Sums of squares for the gap of a 5-state chain with a matrix-product ground state

On an infinite chain with the states |0⟩, |1⟩, |2⟩, |3⟩, |4⟩, Ω has amplitudes ⋯A(s₁)A(s₂)⋯, where
A(0) = [[1,−1,0], [1,0,0], [0,0,−1]]
A(1) = [[1,−1,0], [−1,0,0], [0,0,0]]
A(2) = [[0,0,1], [0,0,−1], [0,0,0]]
A(3) = [[0,1,0], [0,1,0], [0,0,0]]
A(4) = [[0,0,1], [0,0,−1], [0,−1,0]]
In H = Σhᵢ, each h = 2P₁ + P₂ + P₃ + 3P₄ + P₅ acts on 2 adjacent sites. The P's project on the spans of these orthogonal vectors (squared norms in brackets):
P₁: φ₁ = |21⟩ (1)
P₂: φ₂ = |22⟩ (1)
P₃: φ₃ = |23⟩ (1)
P₄: φ₄ = |03⟩ + |13⟩ (2); φ₅ = |30⟩ + |31⟩ (2); φ₆ = |24⟩ + |42⟩ − |44⟩ (3); φ₇ = |00⟩ + |03⟩ + |10⟩ − |13⟩ − |24⟩ − |44⟩ (6); φ₈ = |01⟩ − |03⟩ + 2|10⟩ − |11⟩ + |13⟩ + 2|33⟩ (12); φ₉ = 3|00⟩ − 2|01⟩ − |03⟩ − |10⟩ + 2|11⟩ + |13⟩ + |24⟩ + 2|33⟩ − 2|42⟩ − |44⟩ (30); φ₁₀ = 8|00⟩ + 63|01⟩ + 29|03⟩ − 46|10⟩ − 3|11⟩ − 29|13⟩ + 16|24⟩ − 60|30⟩ + 60|31⟩ + 42|33⟩ − 12|42⟩ + 4|44⟩ (17220)
P₅: φ₁₁ = |12⟩ − |14⟩ (2); φ₁₂ = |32⟩ − |34⟩ (2); φ₁₃ = |02⟩ − |04⟩ − |43⟩ (3); φ₁₄ = |20⟩ − |40⟩ − |41⟩ (3); φ₁₅ = 2|12⟩ + 2|14⟩ + 4|20⟩ + |32⟩ + |34⟩ + 2|40⟩ + 2|41⟩ (34); φ₁₆ = 68|02⟩ + 34|04⟩ − 21|12⟩ − 21|14⟩ − 8|20⟩ + 66|32⟩ + 66|34⟩ − 4|40⟩ − 4|41⟩ + 34|43⟩ (16626)
Bound the bulk gap Δ.

All bounds are rounded outwards (lower ones down, upper ones up). The percentage width comes from the printed bounds.

The entries of A(s₁)A(s₂) give the 2-site states that occur in Ω:
(1,1): 2|01⟩ + 2|11⟩ + |30⟩ − |31⟩
(1,2): −|00⟩ − |01⟩ − |10⟩ − |11⟩ − |24⟩ + |33⟩ − |44⟩
(1,3): 2|02⟩ + 2|04⟩ + 2|12⟩ + 2|14⟩ − |20⟩ − |32⟩ − |34⟩ − |40⟩
(2,1): |00⟩ + |01⟩ − |10⟩ − |11⟩ + |30⟩ − |31⟩
(2,2): −|00⟩ − |01⟩ + |03⟩ + |10⟩ + |11⟩ − |13⟩ + |24⟩ + |33⟩ + |44⟩
(2,3): |02⟩ + |04⟩ − |12⟩ − |14⟩ + |20⟩ − |32⟩ − |34⟩ + |40⟩
(3,1): −|40⟩ + |41⟩
(3,2): |04⟩ − |43⟩
(3,3): |00⟩ + |42⟩ + |44⟩
They span 9 of 25 dimensions. Products of length 2 span all 3×3 matrices and 3 sites have exactly 9 zero-energy states. So on any longer stretch those differ only by their end indices, and Ω is the infinite chain's only one.

The transfer map E(X) = ΣA(s)XA(s)ᵀ is [[2,−2,−2,3,2], [0,0,0,1,−2], [0,0,0,1,−2], [2,0,0,1,2], [0,0,0,1,1]] on X₁₁,X₁₂,X₂₁,X₂₂,X₃₃ and [[−1,1,0,−1], [−1,0,0,1], [0,−1,−1,1], [0,1,−1,0]] on X₁₃,X₂₃,X₃₁,X₃₂. From (x + 1)x(x − 1)(x² + 2x + 3)(x⁴ − 4x³ − 3x² + 12x − 24) = 0 its top eigenvalue is λ = 4.347, with left eigenvector L = [[1,−0.4601,0], [−0.4601,1.174,0], [0,0,1.849]] and right R = [[1,0.06734,0], [0.06734,0.7273,0], [0,0,0.2173]]. The next in modulus is −2.185, so the correlation length is 1.45.

Upper bound. Superpose, with phases zˣ = e^(ikx), the states in which site x has B in place of A, where B(0) = 2e₂₁ + 3e₃₃, B(1) = e₁₁ − 3e₂₁, B(2) = 0, B(3) = −e₁₂, B(4) = −e₃₁ + 4e₃₂ in matrix units eᵢⱼ. A term of H feels only the copies with B under it, and each φ with N ≠ 0 contributes (from unrounded λ, L and R, here and below):
φ | N = ⟨φ|BA + zAB⟩ | weight × tr(N†LNR)/‖φ‖²
φ₄ | (1−2z)e₁₂ − e₂₂ | 7.7394 − 6.3718 cos k
φ₅ | −ze₁₁ − ze₂₁ | 1.8803
φ₇ | (1−2z)e₁₁ + (−2−8z)e₁₂ + (−1−2z)e₂₁ + (6+6z)e₂₂ + (2−3z)e₃₃ | 81.351 + 58.505 cos k
φ₈ | (1−4z)e₁₁ − 2e₁₂ + (−1+2z)e₂₁ + (−4+2z)e₂₂ | 11.848 − 7.6417 cos k
φ₉ | (1−4z)e₁₁ − 2e₁₂ + (−1−4z)e₂₁ + (−4+2z)e₂₂ + (6−9z)e₃₃ | 8.4492 − 5.1294 cos k
φ₁₀ | (71−4z)e₁₁ + (−22+80z)e₁₂ + (289−214z)e₂₁ + (−144−138z)e₂₂ + (16−24z)e₃₃ | 31.640 − 16.684 cos k
φ₁₃ | −ze₃₁ + 4ze₃₂ | 7.4550
φ₁₄ | (2−z)e₃₁ − 2e₃₂ | 4.5416 − 2.2987 cos k
φ₁₅ | (6+18z)e₁₃ + (−12−18z)e₂₃ + (−4+2z)e₃₁ + 4e₃₂ | 9.7427 + 5.7147 cos k
φ₁₆ | (90−36z)e₁₃ + (330+36z)e₂₃ + (8+30z)e₃₁ + (−8−136z)e₃₂ | 3.0175 + 0.59311 cos k
The sum 167.66 + 26.687 cos k, over λ²tr(LR) = 41.451, is the energy per site: 3.401 at k = π. Less their component 0.0879 along Ω, copies 0,1,2,3 sites apart overlap by 4.79, −0.468, 0.635, −0.523, and the Fourier sum of all overlaps is the squared norm per site, 8.666. So Δ ≤ 0.393. The single mode Σₓe^(ikx)(Oₓ − ⟨O⟩)Ω with O = |1⟩⟨2| and k = π gives 0.988. Optimizing B on 1, 2, 3 sites (36, 180, 900 parameters, 7 s) gives Δ ≤ 0.290, 0.253, 0.245 at k = 11π/16.

Lower bounds. Let εₘ be the least nonzero level of m consecutive terms with open ends. Terms more than 1 apart commute, so their products are ≥ 0, and ‖h‖ ≤ 3. Squaring the block and adding its translates, as Knabe did, then gives Δ ≥ (mεₘ − 3)/(m − 1), which no length below makes positive. More flexibly, a semidefinite program makes Σᵢⱼhᵢhⱼ/(m − |i − j|) − γΣhᵢ/m + Y⊗1 − 1⊗Y ≥ 0 on the block, where Y acts on the excited states of m − 1 terms, within each class of strings that they connect. Over all translates Y cancels and only distant products are missing, so H² ≥ γH and Δ ≥ γ.
m | largest matrix | εₘ ≥ | unknowns in Y | γ | seconds
2 | 61 | 0.1705 | 52 | fails (≈ −1.2) | 0.1
3 | 312 | 0.2027 | 3252 | 0.0808 | 14

What mattered at m = 3. Each version of that inequality is limited by a worst block state (uncertified), whose products at distance 0, 1, … add up to about the best γ, in units of its energy. With Y = 0 it has 28, 52, 20% of its energy on successive terms, whereas Y forces equal shares.
version | % of its energy in the leading parts of h | products by distance | γ
Y = 0 | P₄: 71, P₅: 24, P₃: 2, P₁: 2, the rest: 1 | 2.431, −3.128, 0.147 | none
no products beyond distance 1 | P₄: 67, P₅: 26, P₁: 3, P₃: 3, the rest: 1 | 2.359, −2.870 | none
full | P₄: 45, P₅: 41, P₁: 6, P₃: 6, the rest: 2 | 1.9516, −2.0392, 0.1685 | 0.0808
The best trial state puts 11, 3, 9, 27, 50% of its energy in P₁, P₂, P₃, P₄, P₅.

So 0.0808 ≤ Δ ≤ 0.245, a width of 67% of the upper bound. A ring of 6 sites has gap 0.253 (uncertified), but these bounds are for the infinite chain.